A one-dimensional cluster A₂BC with contact forces

The real line holds two bosons A of mass 3, one particle B of mass 1 and one particle C of mass 9. H = Σpᵢ²/2mᵢ + Σgᵢⱼδ(xᵢ − xⱼ) over six pairs (ħ = 1), where g(AA) = −3, g(AB) = 1, g(AC) = −2 and g(BC) = −4. Is A₂BC stable, and where is the bottom E of its spectrum?

Decimal bounds, including those on the margin of stability, are rounded outwards (lower ones down, upper ones up). Percentages come from the printed bounds.

A pair of reduced mass μ has the cusp exp(−κ|x|), with κ = −μg: κ(AA) = 3 × 3/2 = 9/2, κ(AB) = −1 × 3/4 = −3/4, κ(AC) = 2 × 9/4 = 9/2 and κ(BC) = 4 × 9/10 = 18/5. So A₂ is bound at −½ × 9/2 × 3 = −27/4, AC is bound at −½ × 9/2 × 2 = −9/2 and BC is bound at −½ × 18/5 × 4 = −36/5.

Hall–Post: the internal kinetic energy is the sum of the pairs' relative ones with weights (mᵢ + mⱼ)/16, and each weight divides that pair's energy. Dropping the AB repulsion leaves E ≥ −(27/4)/(3/8) − 2 × (9/2)/(3/4) − (36/5)/(5/8) = −1038/25 = −41.5200.

Barta: E is at least the least Hψ/ψ of any positive ψ. The product ψ of the six cusps cancels every δ, and decays in each gap at the rate a = Σκ of the pairs spanning it. With vᵢ = −∂ᵢ ln ψ/mᵢ, the six orderings up to reflection have
ordering | a | v | Hψ/ψ = −Σ½mv² | probability, rounded to sum to 1
AABC | 33/4, 15/2, 63/5 | −11/4, 1/4, −51/10, 7/5 | −363/32 − 3/32 − 2601/200 − 441/50 = −2661/80 | 0.0672
AACB | 33/4, 15/2, 21/10 | −11/4, 1/4, 3/5, 21/10 | −363/32 − 3/32 − 81/50 − 441/200 = −1221/80 | 0.4031
ABAC | 33/4, 237/20, 63/5 | −11/4, −18/5, −1/4, 7/5 | −363/32 − 162/25 − 3/32 − 441/50 = −2139/80 | 0.0425
ABCA | 33/4, 237/20, 33/4 | −11/4, −18/5, 2/5, 11/4 | −363/32 − 162/25 − 18/25 − 363/32 = −2391/80 | 0.0649
ACAB | 33/4, 237/20, 21/10 | −11/4, −2/5, 13/4, 21/10 | −363/32 − 18/25 − 507/32 − 441/200 = −2409/80 | 0.2552
BAAC | 21/10, 237/20, 63/5 | −21/10, −13/4, −1/4, 7/5 | −441/200 − 507/32 − 3/32 − 441/50 = −2157/80 | 0.1671
The least value, in AABC, proves E ≥ −2661/80 = −33.2625. The probabilities go as 1/Πa, and averaging with their unrounded values gives E ≤ −23.6532.

The v need not be a gradient. Squaring ∂ᵢ + mᵢvᵢ proves E ≥ −max Σ½mv² whenever the separation speeds of two neighbours, before and after their exchange, add up to at least −2g: 6 for AA, −2 for AB, 4 for AC and 8 for BC. The optimum rounds to this, with v reversed and negated in mirror images.
ordering | v | Σ½mv²
AABC | −2.48, 0.52, −4.3, 1.13 | 24.62225
AACB | −3.26, −0.26, 0.8, 3.37 | 24.60125
ABAC | −2.58, −3.31, −0.49, 1.4 | 24.6428
ABCA | −2.35, −3.64, 0.36, 2.47 | 24.6431
ACAB | −2.74, −0.22, 2.72, 2.01 | 24.59685
BAAC | −1.89, −3.16, −0.16, 1.32 | 24.64365
In ACAB, for instance, AC has 2.52 + 1.48 = 4 with CAAB, CA has 2.94 + 1.06 = 4 with AACB and AB has −0.71 − 1.29 = −2 with ACBA. Hence E ≥ −24.64365.

For an upper bound, let the rate in a gap depend freely on the two groups that it separates: a = 8.5 for A–ABC, 2.6 for B–A₂C, 12.5 for C–A₂B, 8.8 for A₂–BC and 11.5 for AB–AC.
ordering | probability, rounded to sum to 1 | v | Σ½mv² | contacts Σga
AABC | 0.0721 | −17/6, −0.1, −3.7, 25/18 | 27.58 | −25.5 + 8.8 − 50 = −66.7
AACB | 0.3464 | −17/6, −0.1, 31/45, 2.6 | 17.57 | −25.5 − 17.6 − 10.4 = −53.5
ABAC | 0.0551 | −17/6, −3, −1/3, 25/18 | 25.39 | 8.5 + 11.5 − 25 = −5
ABCA | 0.0811 | −17/6, −3, 1/3, 17/6 | 29.08 | 8.5 − 46 − 17 = −54.5
ACAB | 0.2651 | −17/6, −1/3, 89/30, 2.6 | 29.12 | −17 − 23 + 2.6 = −37.4
BAAC | 0.1802 | −2.6, −89/30, −1/3, 25/18 | 25.43 | 2.6 − 34.5 − 25 = −56.9
The unrounded entries give E ≤ −24.0673, and sums of 3, 8 and 24 such functions, with identical particles told apart and then symmetrized, give −24.1492, −24.2490 and −24.2926 (0.90 s).

Against E ≤ −24.2926, relative gaps are 71% for Hall–Post, 37% for Barta and 1.3% for the unrounded v, whose bound is −24.6160 (8 ms). Dropping the AB repulsion lowers that to −28.578. Uncertified, the optimum's multipliers (and the trial state) give probability 0.281 (0.316) to AACB, 0.291 (0.276) to ACAB and 0.202 (0.199) to BAAC, the trial state's three likeliest orderings, while ⟨δ⟩ is 5.74 (5.67) for AA, 1.52 (1.69) for AB, 5.98 (6.00) for AC and 2.78 (2.72) for BC.

The same bound on the fragments gives thresholds of at least −21.2520 for B + A₂C, −279/20 for A₂ + BC, at least −10.0785 for A + ABC, at least −6.7501 for C + A₂B and −9/2 for AB + AC. So A₂BC is stable, by at least 3.0406, or about 13% of |E|.